Handy–Bessis bounds for the potential 0.5/r + r² + r⁴ (three dimensions, ℓ = 0)

A particle in three dimensions has H = ½p² + V(r), with V = 0.5/r + r² + r⁴ and ħ = m = 1. Its angular momentum is ℓ = 0. Bound the lowest level of this sector, E₀.

Bounds, including derived ones, are rounded outwards (lower ones down, upper ones up). Widths and widening factors come from the printed numbers.

The reduced radial function u obeys −0.5u″ + Uu = Eu, with U = V, and vanishes at the origin like r. The lowest state has no node, so μₜ = ∫rᵗ Gu dr, with G = r, are the moments of a positive measure. For a test function Gh, (H − E)Gh = GR with
  R = −0.5h″ − r⁻¹h′ + (r⁴ + r² + 0.5r⁻¹ − E)h.
At E = E₀, ∫GRu dr = 0. Taking h = rᵗ gives
  μₜ₊₄ + μₜ₊₂ − Eμₜ + 0.5μₜ₋₁ − 0.5t(t + 1)μₜ₋₂ = 0
With μ₀ = 1, in terms of E, μ₁, μ₋₁, μ₂ and μ₃,
  μ₄ = E − 0.5μ₋₁ − μ₂
  μ₅ = −0.5 + Eμ₁ + μ₋₁ − μ₃
  μ₆ = 3 − E − 0.5μ₁ + 0.5μ₋₁ + μ₂ + Eμ₂
  μ₇ = 0.5 + 6μ₁ − Eμ₁ − μ₋₁ − 0.5μ₂ + μ₃ + Eμ₃

Their Hankel matrix must be positive, also when weighted by r⁻¹. For instance,
  μ₂μ₄ − μ₃² = Eμ₂ − μ₂² − 0.5μ₂μ₋₁ − μ₃² ≥ 0
  μ₃μ₅ − μ₄² = −E² + 2Eμ₂ − 0.5μ₃ + Eμ₋₁ + Eμ₁μ₃ − μ₂² − μ₂μ₋₁ − μ₃² + μ₃μ₋₁ − 0.25μ₋₁² ≥ 0
Where that fails, some h has R > 0, which the integral above forbids at E₀. At E = 2.7,
  h = r² − 4r + 4.3
  h′ = 2r − 4
  h″ = 2
  R = r⁶ − 4r⁵ + 5.3r⁴ − 4r³ + 1.6r² + 11.3r − 16.61 + 6.15r⁻¹
R is positive for r > 0, with minimum 0.18 at r ≈ 0.748. As h > 0 too, the local energy E + R/h exceeds E, and E₀ > 2.7 (Barta).
At E = 4.3,
  h = r⁴ − 5.4r³ + 9.5r² − 4.7r − 1.27
  h′ = 4r³ − 16.2r² + 19r − 4.7
  h″ = 12r² − 32.4r + 19
  R = r⁸ − 5.4r⁷ + 10.5r⁶ − 10.1r⁵ + 3.93r⁴ + 19.02r³ − 54.82r² + 57.36r − 25.389 + 4.065r⁻¹
R is positive for r > 0, with minimum 0.075 at r ≈ 1.18. Here h changes sign at r ≈ 1.66. Kept only where h < 0, so that hR < 0, the test function is a trial state of energy below E, so E₀ < 4.3.
The table has the best bounds found as more moments are used, each with an exactly checked h. Diagonalization guides the search for E. The interval's width is relative to the first excitation energy in this sector, E₁ − E₀ ≈ 5.45.

moments up to | matrix size | E₀ | width | seconds
r⁴ | 3 | ≥ 1.2 | — | 0.02
r⁶ | 4 | ≥ 3.0 | — | 0.02
r⁸ | 5 | [3.3, 4.15] | 0.16 | 0.03
r¹⁰ | 6 | [3.848, 4.13] | 0.052 | 0.03
r¹² | 7 | [3.848, 3.894] | 0.0084 | 0.04
r¹⁴ | 8 | [3.8844, 3.893] | 0.0016 | 0.05
r¹⁶ | 9 | [3.8847, 3.88623] | 2.8×10⁻⁴ | 0.07
r²⁰ | 11 | [3.885891, 3.885938] | 8.6×10⁻⁶ | 0.1
r²⁴ | 13 | [3.8859237, 3.88592505] | 2.5×10⁻⁷ | 0.2

With moments up to r¹⁰: leaving out the matrix weighted by r⁻¹ widens the interval to [1.9, 5.4], by a factor of 12. Any positive factor may multiply both the measure and the test function, which changes the recursion. With moments up to r¹⁰, and factors scaled to the diagonalized state's size:

factor | E₀ | width
exp(−0.8r) | [3.78, 3.99] | 0.039
exp(−2r) | [3.78, 3.95] | 0.031
exp(−5r) | [3.66, 3.94] | 0.051
exp(−0.5r²) | [3.846, 3.897] | 0.0094
exp(−r²) | [3.880, 3.900] | 0.0037
exp(−3r²) | [−10.4, 4.21] | 2.7

With the factor exp(−r²),
  R = −0.5h″ + (2r − r⁻¹)h′ + (r⁴ − r² + 3 + 0.5r⁻¹ − E)h
  μₜ₊₄ − μₜ₊₂ + [(2t + 3) − E]μₜ + 0.5μₜ₋₁ − 0.5t(t + 1)μₜ₋₂ = 0
At E = 3.8,
  h = r⁴ − 4.3r³ + 3r² + 1.4r + 6.7
  h′ = 4r³ − 12.9r² + 6r + 1.4
  h″ = 12r² − 25.8r + 6
  R = r⁸ − 4.3r⁷ + 2r⁶ + 5.7r⁵ + 10.9r⁴ − 23.26r³ − 9.25r² + 28.98r − 13.66 + 1.95r⁻¹
R is positive for r > 0, with minimum 0.049 at r ≈ 0.969. Also h > 0, so E₀ > 3.8.
At E = 3.97,
  h = r⁴ + 5r³ + 4r² − 16r − 30
  h′ = 4r³ + 15r² + 8r − 16
  h″ = 12r² + 30r + 8
  R = r⁸ + 5r⁷ + 3r⁶ − 21r⁵ − 26.97r⁴ + 41.65r³ + 34.62r² − 44.48r + 9.1 + r⁻¹
R is positive for r > 0, with minimum 0.46 at r ≈ 0.517. Here h changes sign at r ≈ 1.88, so E₀ < 3.97.

moments up to | E₀ with this factor | width | seconds
r⁴ | ≥ 3.38 | — | 0.02
r⁶ | [3.45, 4.12] | 0.12 | 0.03
r⁸ | [3.81, 3.95] | 0.026 | 0.03
r¹⁰ | [3.880, 3.900] | 0.0037 | 0.04
r¹² | [3.8838, 3.88630] | 4.6×10⁻⁴ | 0.05
r¹⁴ | [3.885890, 3.88621] | 5.9×10⁻⁵ | 0.06
r¹⁶ | [3.885891, 3.885932] | 7.5×10⁻⁶ | 0.07
r²⁰ | [3.88592433, 3.88592487] | 9.9×10⁻⁸ | 0.1

Let E* be the lowest level for ℓ = 1. With test functions r² exp(−r²) h,
  R = −0.5h″ + (2r − 2r⁻¹)h′ + (r⁴ − r² + 5 + 0.5r⁻¹ − E)h
  μₜ₊₄ − μₜ₊₂ + [(2t + 5) − E]μₜ + 0.5μₜ₋₁ − 0.5t(t + 3)μₜ₋₂ = 0
  μ₄ = −5 + E − 0.5μ₋₁ + μ₂
  μ₅ = −0.5 − 7μ₁ + Eμ₁ + 2μ₋₁ + μ₃
  μ₆ = E − 0.5μ₁ − 0.5μ₋₁ − 8μ₂ + Eμ₂
At E = 6.03,
  h = r⁴ − 4r³ + 4r² − 1.7r + 4.4
  h′ = 4r³ − 12r² + 8r − 1.7
  h″ = 12r² − 24r + 8
  R = r⁸ − 4r⁷ + 3r⁶ + 2.3r⁵ + 7.37r⁴ − 17.68r³ − 8.52r² + 36.351r − 25.382 + 5.6r⁻¹
R is positive for r > 0, with minimum 0.0086 at r ≈ 1.14. Also h > 0, so E* > 6.03.
At E = 6.25,
  h = r² − 1.2r − 1.4
  h′ = 2r − 1.2
  h″ = 2
  R = r⁶ − 1.2r⁵ − 2.4r⁴ + 1.2r³ + 4.15r² − 0.4r − 3.85 + 1.7r⁻¹
R is positive for r > 0, with minimum 0.083 at r ≈ 0.703. Here h changes sign at r ≈ 1.93, so E* < 6.25.
Moments up to r²⁰ put E* in [6.0715364, 6.07153721], and E* − E₀ in [2.18561153, 2.18561288].